Ground-state energy in 3 dimensions of matter with the Riesz repulsion 1/r⁸

Identical classical particles lie in 3 dimensions at mean density 1, with the pair energy v(r) = 1/r⁸. Bound e₀, the infimum of the energy per particle e over all periodic configurations, with any cell and any number of particles in it.

Bounds are rounded outwards (lower ones down, upper ones up). Gaps come from the printed bounds, and shares of the slack are rounded so that they add up.

The potential is a mixture of Gaussians, v = ∫ exp(−τr²) dμ with dμ = τ³ dτ/Γ(4). Each is positive and has a positive transform, so it contributes at least the larger of 0 and [(π/τ)^(3/2) − 1]/2. So split v at τ = π into the narrow part s = Γ(4, πr²)/(Γ(4) r⁸) and the wide part w, with ŵ(k) = ∫₀^π (π/τ)^(3/2) exp(−π²k²/τ) dμ. Poisson summation gives
e = b + ½ Σ n s(r) + ½ Σ m ŵ(k),
where n is the mean number of partners at distance r, m ≥ 0 is the Bragg intensity at |k| > 0 (1 for each reciprocal vector of a lattice), and transforms use exp(−2πik·x). Both sums are nonnegative, as in Onsager's argument, so e₀ ≥ b = [ŵ(0) − w(0)]/2 ≈ (6.49394 − 4.05871)/2, which rounds down to 1.21761.

Crystals, with both sums taken over all shells and their tails bounded:
crystal | first two r (n) | ½ Σ n s | first two k (m) | ½ Σ m ŵ | e, at most
fcc | 1.122 (12), 1.587 (6) | 1.0552 | 1.091 (8), 1.26 (6) | 0.2674 | 2.5403
ideal hcp | 1.122 (12), 1.587 (6) | 1.0552 | 1.029 (1.5), 1.091 (2) | 0.2676 | 2.5405
bcc | 1.091 (8), 1.26 (6) | 1.0939 | 1.122 (12), 1.587 (6) | 0.2656 | 2.5772
A15 | 1 (1.5), 1.118 (6) | 1.1950 | 1 (1.5), 1.118 (6) | 0.2780 | 2.6907
simple cubic | 1 (6), 1.414 (12) | 1.8953 | 1 (6), 1.414 (12) | 0.3600 | 3.4730
diamond | 0.866 (4), 1.414 (12) | 5.03061 | 0.866 (4), 1.414 (12) | 0.59727 | 6.8455

The sums can't both be small. For any radial Schwartz function g, Σ n g(r) − Σ m ĝ(k) = ĝ(0) − g(0), so g ≤ s and ĝ ≥ −ŵ give Cohn and Kumar's bound e₀ ≥ b + [ĝ(0) − g(0)]/2. One shell, the same in r and k, satisfies this identity for every cubic in x = πr² times e⁻ˣ if 8x² − 42x + 35 = 0 and n = m = eˣ/((4/3)x − 1). The larger root is x = 4.211, so r = 1.1578 and n = 14.61. A cubic can thus gain at most (14.61/2)(0.1218 + 0.03291), which rounds up to 1.14. With x = πr² and y = πk², the transform takes x, x², x³ times e⁻ˣ to 1.5 − y, 3.75 − 5y + y², 13.125 − 26.25y + 10.5y² − y³ times e⁻ʸ. So
g = (3.72 + 1.06x + 1.03x² − 0.245x³) e⁻ˣ has
ĝ = (5.956875 + 0.22125y − 1.5425y² + 0.245y³) e⁻ʸ.
Interval arithmetic proves both inequalities for this pair, which gains 1.1184375: e₀ ≥ 2.33.

Optimized polynomials, verified in the same way. Gaps are relative to the upper bound. The shells (uncertified) are the first with a weight over 0.001 in the relaxed optimum, the cheapest n, m ≥ 0 that obey Poisson's formula to that degree. No configuration need have them.
degree | r (n) | k (m) | lower bound | gap | seconds
3 | 1.158 (14.6) | 1.158 (14.6) | 2.348 | 7.6% | 0.06
7 | 1.144 (13.5), 1.918 (33.5) | 1.144 (13.5), 1.918 (33.5) | 2.422 | 4.7% | 0.09
11 | 1.142 (13.4), 1.886 (27.8) | 1.142 (13.4), 1.886 (27.8) | 2.428 | 4.4% | 0.1
19 | 1.142 (13.4), 1.871 (25) | 1.142 (13.4), 1.871 (25) | 2.430 | 4.3% | 0.2
31 | 1.142 (13.4), 1.871 (24.9) | 1.142 (13.4), 1.871 (24.9) | 2.4306 | 4.3% | 0.3
So 2.4306 ≤ e₀ ≤ 2.5403.

On the fcc crystal, the slack n (s − g)/2 or m (ŵ + ĝ)/2 of the last g is shared as 7.9% at r = 1.122, 30.1% at r = 1.587, 1.1% at r = 1.944, 21.9% at k = 1.091, 34.4% at k = 1.26, 2.5% at k = 1.782 and 2.1% farther out.

With the g of degree 31, Σ n (s − g) is at most twice the gap of 0.1097 in any configuration at least as good as the best crystal here. For r ≤ 0.9, s − g ≥ 0.92, so a particle averages at most 0.24 partners there, where an ideal gas has 3.1.